Quantum Max Cut on a graph with 7 vertices and 12 edges

On 7 qubits, hᵢⱼ = (1 − SWAPᵢⱼ)/2 projects on a singlet. Bound the top eigenvalue λ of Σ hᵢⱼ over the 12 edges 1–2, 1–4, 2–3, 2–4, 2–5, 2–6, 2–7, 3–4, 4–5, 4–6, 4–7, 6–7.

Bounds are rounded outwards (lower ones down, upper ones up). Percentages come from the printed bounds, and the share of λ that the matching achieves is rounded down.

Any state's score bounds λ from below. A maximum cut, {1,3,5,6,7} | {2,4}, misses 2–4, 6–7, and scores 10/2 as a product state. Singlets on the matching 1–4, 2–5, 6–7 leave 1/4 on the other edges, and score 3 + 9/4 = 5.25.

From above, a star of d edges has Σh ≤ (d+1)/2, so the positive parts of 2⟨h⟩ − 1 form a fractional matching. Its dual, yᵢ + yⱼ ≥ 1 with y = 1 on {2,4,7} (0 elsewhere), gives λ ≤ (12 + 3)/2 = 7.5.

Squares of Hermitian operators are nonnegative, and expand by h² = h and {hᵢⱼ, hᵢₖ} = (hᵢⱼ + hᵢₖ − hⱼₖ)/2. Images are under the 24 symmetries generated by (6 7), (3 5), (2 4) and (1 3).
  (5 − 2(h₁₂ + h₂₃ + h₂₅) − 3h₂₄ − (h₂₆ + h₂₇))² ≤ 25 − 7(h₁₂ + h₂₃ + h₂₅) − 9h₂₄ − 4(h₂₆ + h₂₇) − 3(h₁₄ + h₃₄ + h₄₅) − 1.5(h₄₆ + h₄₇) − 0.5h₆₇ (non-edges dropped), weight 4, 2 images
  (3 − 2(h₂₆ + h₂₇ + h₆₇))² = 9 − 6(h₂₆ + h₂₇ + h₆₇), weight 3, 2 images
The weighted sum is ≥ 0, with constant 2×4×25 + 2×3×9 = 254. Dropping non-edges, each coefficient of −h should reach 40:
  1–2, 1–4, 2–3, 2–5, 3–4, 4–5: 4×7 + 4×3 = 40
  2–4: 2×4×9 = 72
  2–6, 2–7, 4–6, 4–7: 4×4 + 4×1.5 + 3×6 = 40
  6–7: 2×4×0.5 + 2×3×6 = 40
So λ ≤ 254/40 = 6.35.

Diagonalization certifies 5.99999 ≤ λ ≤ 6.00001. Measured from the lower end, the stars are 25% off and these squares 5.8%. At level k of a hierarchy, a semidefinite program finds the best sum of squares of degree-k polynomials in Paulis or swaps:
  Pauli level 1 (6 moments): λ ≤ 9.0001, 50% off
  swap level 1 (20 moments): λ ≤ 6.0354, 0.59% off
  Pauli level 2 (20 moments): λ ≤ 6.0188, 0.31% off
  swap level 2 (31 moments, 0.3 s): λ ≤ 6.00001, <0.001% off

Uncertified ⟨h⟩ at swap level 1 (in brackets, one of several top eigenstates, symmetrized), for one edge of each symmetry class: 0.63 (0.67) on 1–2, 0.001 (0.00) on 2–4, 0.44 (0.25) on 2–6, 0.50 (1.00) on 6–7.

Total spin 7/2 scores 0. For each lower total spin S, the top eigenvalue, and its bound from swap level 1 with ⟨hS²⟩ = S(S+1)⟨h⟩ imposed:
  S = 5/2, irrep [6,1], dimension 7 − 1 = 6: 3.5; bound 3.501
  S = 3/2, irrep [5,2], dimension 21 − 7 = 14: 6; bound 6.001
  S = 1/2, irrep [4,3], dimension 35 − 21 = 14: 6; bound 6.001
Only S = 1/2 and 3/2 have bounds reaching λ.

By the printed squares alone, the matching achieves 5.25/6.35 ≥ 82.6% of λ.